Weighted clusters for the spin-1/2 Heisenberg model on the trellis lattice, J = (1, 1, 1)

Spins 1/2 sit on the infinite trellis lattice (3³.4²). Its 2D cell has two sites (A1, A2), and A1(1,0) is A1 shifted by (1,0) cells. Each cell's five bonds form three symmetry classes:
class 1, J₁ = 1: A1–A1(1,0), A2–A2(1,0) (making chains)
class 2, J₂ = 1: A1–A2, A1–A2(1,0) (making chains)
class 3, J₃ = 1: A1–A2(0,1) (making dimers)
H = Σ J Sᵢ·Sⱼ counts each bond once, with ħ = 1. Bound the ground-state energy per site, e.

Bounds are rounded outwards (lower ones down, upper ones up). Unless stated otherwise, gaps and percentages come from the printed numbers.

Let c₁, c₂, c₃ be the means of ⟨S·S⟩ over each class. Then e = c₁ + c₂ + 0.5 c₃. Adding angular momenta shows 2c₁ + 2c₂ + c₃ ≥ −7/4 on a five-arm star (A1, A2, A1(1,0), A1(−1,0), A2(1,0), A2(0,1)). Multiplying by 0.5 gives e ≥ −0.8750.

Any state bounds e from above. These repeat a unit along the given cell vectors, perhaps with commuting or disjoint gates on top, so that interval arithmetic can evaluate them on the infinite lattice.
optimized unit | repeated by | e ≤
ten unentangled spins | (3,−1) (2,1) | −0.4045
ten spins with 25 commuting gates exp(−iθSᶻSᶻ), one a bond, in local axes | (3,−1) (2,1) | −0.5406
one 16-site cluster | (4,0) (1,−2) | −0.5289
one 14-site cluster joined by two 4-site and one 3-site gate | (3,−1) (1,2) | −0.5741

For Anderson's cluster bound, spread one cell's total couplings, 2 for c₁, 2 for c₂ and 1 for c₃, over the matching terms in a cluster, to make an operator W. Averaged over its symmetry copies, ⟨W⟩ = 2e in the ground state, so e ≥ λ/2 for its lowest eigenvalue λ. The weights can be tuned, and other terms added with weights that cancel over equivalent places, since neither changes that average. These are six of 50 clusters tried with tuned weights, each the best trade-off of bound and simplicity in its size range, except III, picked as a weaker contrast:
I, A1 with its five neighbours: A1, A2(0,1), A2, A2(1,0), A1(1,0), A1(−1,0)
II, a class-2 bond with its six neighbours: A1, A2, A1(−1,0), A2(1,0), A1(1,0), A2(−1,0), A1(0,−1), A2(0,1)
III, a class-3 bond with its eight neighbours: A1, A2(0,1), A1(1,0), A1(−1,0), A2(1,1), A2(−1,1), A2, A1(0,1), A2(1,0), A1(−1,1)
IV, a triangle with six of its seven neighbours and two further sites: A1, A2, A2(1,0), A1(1,0), A1(−1,0), A2(−1,0), A2(2,0), A1(0,−1), A1(1,−1), A1(−1,−1), A1(2,−1)
V, a triangle with its seven neighbours and three further sites: A1, A2, A2(1,0), A2(0,1), A1(0,−1), A1(1,−1), A2(1,−1), A1(1,0), A1(−1,0), A2(−1,0), A2(2,0), A1(−1,−1), A1(2,−1)
VI, a square with its ten neighbours and two further sites: A1, A1(1,0), A2(1,1), A2(0,1), A1(0,1), A2(1,0), A1(1,−1), A2(0,2), A2, A1(1,1), A1(−1,1), A2(2,0), A1(−1,0), A1(2,0), A2(−1,1), A2(2,1)

The table has certified lower bounds on e, with the number of free weights in brackets. The gap is from a row's best bound to the best trial state's energy, relative to that energy's magnitude, 0.5741.
cluster | sites | bonds by class | equal weights | tuned weights | added pair terms | added four-site terms | gap | seconds
I | 6 | 3+4+1 | −0.8062 | −0.6702 (2) | none free | none free | 17% | <0.1
II | 8 | 4+5+2 | −0.7801 | −0.6653 (3) | −0.6639 (6) | −0.6629 (26) | 15% | 0.2
III | 10 | 6+8+3 | −0.7993 | −0.6690 (3) | −0.6637 (4) | −0.6607 (14) | 15% | 0.5
IV | 11 | 8+6+4 | −0.7223 | −0.6551 (7) | −0.6469 (17) | not run | 13% | 0.3
V | 13 | 8+8+5 | −0.6911 | −0.6444 (9) | −0.6388 (25) | not run | 11% | 2
VI | 16 | 10+12+6 | −0.6860 | −0.6385 (6) | −0.6326 (16) | not run | 10% | 19
On VI, tuned weights close 42% of the gap from −0.6860 and added pair terms 5.3%.

Number the sites of VI from 1 to 16. Each row's terms share its weight evenly.
for | terms | equal weight | mean in a ground state of that W | tuned weight
c₁ | 1–2, 3–4 | 0.4 | −0.372 | 0.87
c₁ | 1–13, 2–14, 3–16, 4–15 | 0.8 | −0.275 | 0.86
c₁ | 5–10, 5–11, 6–9, 6–12 | 0.8 | −0.384 | 0.27
c₂ | 1–6, 2–6, 3–5, 4–5 | 2/3 | −0.066 | 1.07
c₂ | 1–9, 2–12, 3–10, 4–11 | 2/3 | −0.0002 | 0.66
c₂ | 9–13, 10–16, 11–15, 12–14 | 2/3 | −0.328 | 0.27
c₃ | 1–4, 2–3 | 1/3 | −0.436 | 0.89
c₃ | 5–8, 6–7 | 1/3 | −0.413 | 0.11
c₃ | 13–15, 14–16 | 1/3 | −0.451 | 0
Equal weights let c₂ be −0.328 on 9–13 but −0.0002 on the equivalent 1–9. Tuning gives these two terms the weights 0.068 and 0.17, and both means become −0.087 in a mixture of the tuned W's lowest states. For total Sᶻ = 0, 1, 2, 3, 4, W's lowest levels are −1.2769, −1.2713, −1.2608, −1.1857, −1.0843, and no other sector goes below the least of them. With these rounded weights, interval Cholesky factorization proves W ≥ −1.2770, so e ≥ −0.6385.

That optimum still tells apart operators that the lattice makes equivalent. Added terms equalize the sets (a), (b) and (c) in turn, each the best of up to four tried, using six of the ten further free weights.
set | added terms | mean just before its turn | weight
(a) | S·S on 5–6 | −0.156 | 0.044
(a) | S·S on 9–11, 10–12 | −0.402 | −0.044
(b) | S·S on 1–5, 2–5, 3–6, 4–6 | 0.037 | 0.039
(b) | S·S on 1–7, 2–7, 3–8, 4–8 | 0.040 | −0.051
(b) | S·S on 1–11, 2–10, 3–12, 4–9 | 0.055 | 0.112
(b) | S·S on 9–15, 10–14, 11–13, 12–16 | −0.008 | −0.1
(c) | S·S on 1–10, 2–11, 3–9, 4–12 | −0.101 | 0.052
(c) | S·S on 5–13, 5–14, 6–15, 6–16 | −0.111 | −0.002
(c) | S·S on 7–13, 7–14, 8–15, 8–16 | −0.143 | −0.05
The nine earlier weights are now 0.857, 0.86, 0.283, 1.004, 0.771, 0.225, 0.881, 0.129, −0.01. With this rounding, W ≥ −1.2664, so e ≥ −0.6332, a gain of 0.0053. With unrounded weights, the three steps bring 72%, 18% and 10% of the gain. The table's −0.6326 comes from a separate certificate, with all 16 free weights tuned to seven decimals.

The best lower bound is the table's entry for VI with added pair terms, whose certificate isn't printed. So −0.6326 ≤ e ≤ −0.5741, which is 0.1696 to 0.2281 below the unentangled state's −0.4045. Diagonalizing 20 sites with periods (5,0) (1,−2) gives an uncertified −0.6210.
uncertified mean | optimum of cluster VI | best trial state | difference × coefficient in e
c₁ | −0.3491 | −0.2943 | 0.0548
c₂ | −0.0771 | −0.0637 | 0.0134
c₃ | −0.4127 | −0.4323 | −0.0098
The last column adds up to 0.0584, which differs from cluster VI's gap of 0.0585 owing to rounding.

Retuning cluster V, without added terms, at other values of J₂ gives these bounds, beside its uncertified means:
J₂ | e ≥ | c₁ | c₂ | c₃
0.25 | −0.6047 | −0.40 | −0.02 | −0.40
0.5 | −0.6115 | −0.39 | −0.04 | −0.41
0.75 | −0.6241 | −0.37 | −0.07 | −0.41
1.25 | −0.6733 | −0.30 | −0.14 | −0.41
1.5 | −0.7137 | −0.23 | −0.19 | −0.40
2 | −0.8494 | 0.002 | −0.34 | −0.35
Used as a trial state at another J₂, the original ground state has energy e + (c₂)(J₂ − 1), which can't be below that row's bound. Since e ≤ −0.5741, J₂ = 2 gives c₂ ≥ (−0.8494 + 0.5741)/1 ≥ −0.276 and J₂ = 0.25 gives c₂ ≤ (−0.6047 + 0.5741)/(−0.75) ≤ 0.041.